Exactly solvable pieces for the spin-3/2 Heisenberg model on the anisotropic honeycomb lattice, J = (1, 2/3)

Spins 3/2 sit on the infinite anisotropic honeycomb lattice. Its 2D cell has two sites (A1, A2), and A2(−1,0) is A2 shifted by (−1,0) cells. Each cell's three bonds form two symmetry classes:
class 1, J₁ = 1: A1–A2, A1–A2(−1,0) (making chains)
class 2, J₂ = 2/3: A1–A2(0,−1) (making dimers)
H = Σ J Sᵢ·Sⱼ counts each bond once, with ħ = 1. Bound the ground-state energy per site, e.

Decimal bounds are rounded outwards (lower ones down, upper ones up). Gaps and percentages come from the printed numbers.

Let cₖ be the mean of ⟨S·S⟩ over class k. The classes have 1 and 1/2 bonds per site, so e = c₁ + (1/3)c₂. An operator inequality on a small piece, averaged over its symmetry copies, constrains c₁ and c₂ in any state. Minimizing e under such constraints gives a lower bound. A piece's sites are numbered as listed, and a sum of spins shares its letter with its quantum number.

Single bonds allow −15/4 ≤ c₁, c₂ ≤ 9/4, so e ≥ −5, with the optimum c = (−15/4, −15/4).

Stars.
(a) On the two-arm star {A1, A2, A2(−1,0)}, K = S₂+S₃ and T = S₁+K give S₁·K = (1/2)T(T+1) − (1/2)K(K+1) − 15/8, with minimum −6 at (K, T) = (3, 3/2) (next −9/2 at (2, 1/2), then −7/2 at (3, 5/2)). Its two bonds of class 1 give 2c₁ ≥ −6, which the last optimum's −15/2 violates.
(b) On the three-arm star {A1, A2, A2(−1,0), A2(0,−1)}, K = S₂+S₃+S₄ and T = S₁+K give S₁·K = (1/2)T(T+1) − (1/2)K(K+1) − 15/8, with minimum −33/4 at (K, T) = (9/2, 3) (next −27/4 at (7/2, 2), then −21/4 at (5/2, 1)). Its bonds 1–2, 1–3 (class 1) and 1–4 (class 2) give 2c₁ + c₂ ≥ −33/4, which the last optimum's −45/4 violates.
By (a) and (b), e = (1/6)(2c₁) + (1/3)(2c₁ + c₂) ≥ −1 − 11/4 = −15/4, now at c = (−3, −9/4).

Trial states give upper bounds.
Put A2 down and A1 up in every cell. Then 2 of 2 and 1 of 1 bonds are antiparallel, so c = (−9/4, −9/4) and e ≤ −3.
On each antiparallel bond, with i up and j down, now apply exp(−2iθ SˣᵢSʸⱼ), and write s = sin θ, u = cos θ. These gates commute, and a partner of spin S shortens a site's mean spin by u^(2S). Summing 2S over a site's partners gives m = 9. With g = uᵐ⁻¹, a gated bond's ⟨S·S⟩ is multiplied by gᵢgⱼ + s(gᵢ + gⱼ):
  c₁ = −(9/4)u¹⁶ − (9/2)su⁸
  c₂ = −(9/4)u¹⁶ − (9/2)su⁸
At s = 0.12, c ≈ (−2.51306, −2.51306) and e ≤ −3.3507.

Each row keeps the pieces above it, except in the last column. Gaps run from the exact fractions above to the −3.3507 of the gated state, relative to its magnitude.
pieces added | inequalities kept for these pieces (the strongest for each left side) | e ≥ | gap | e ≥ from these and single bonds
single bonds | 4 | −5.0000 | 49% | −5.0000
stars | 3 | −3.7500 | 12% | −3.7500
Of the inequalities kept in all rows together, one isn't printed above, as no bound in the table needs it.

So −3.7500 ≤ e ≤ −3.3507. The gated state leaves slack 0.9739 in (a) and 0.7108 in (b). Multiplied by 1/6 and 1/3, that is 41% and 59% of the gap of 0.3993. With e ≤ −3.3507, the inequalities above force −3.000 ≤ c₁ ≤ −2.100; c₂ ≤ −1.052.

Varying J₂ alone needs no new inequality. The bound is then a broken line:
J₂ | optimal c | e ≥
0 to 1 | (−3, −9/4) | −3 − (9/8)J₂
1 to 2 | (−9/4, −15/4) | −9/4 − (15/8)J₂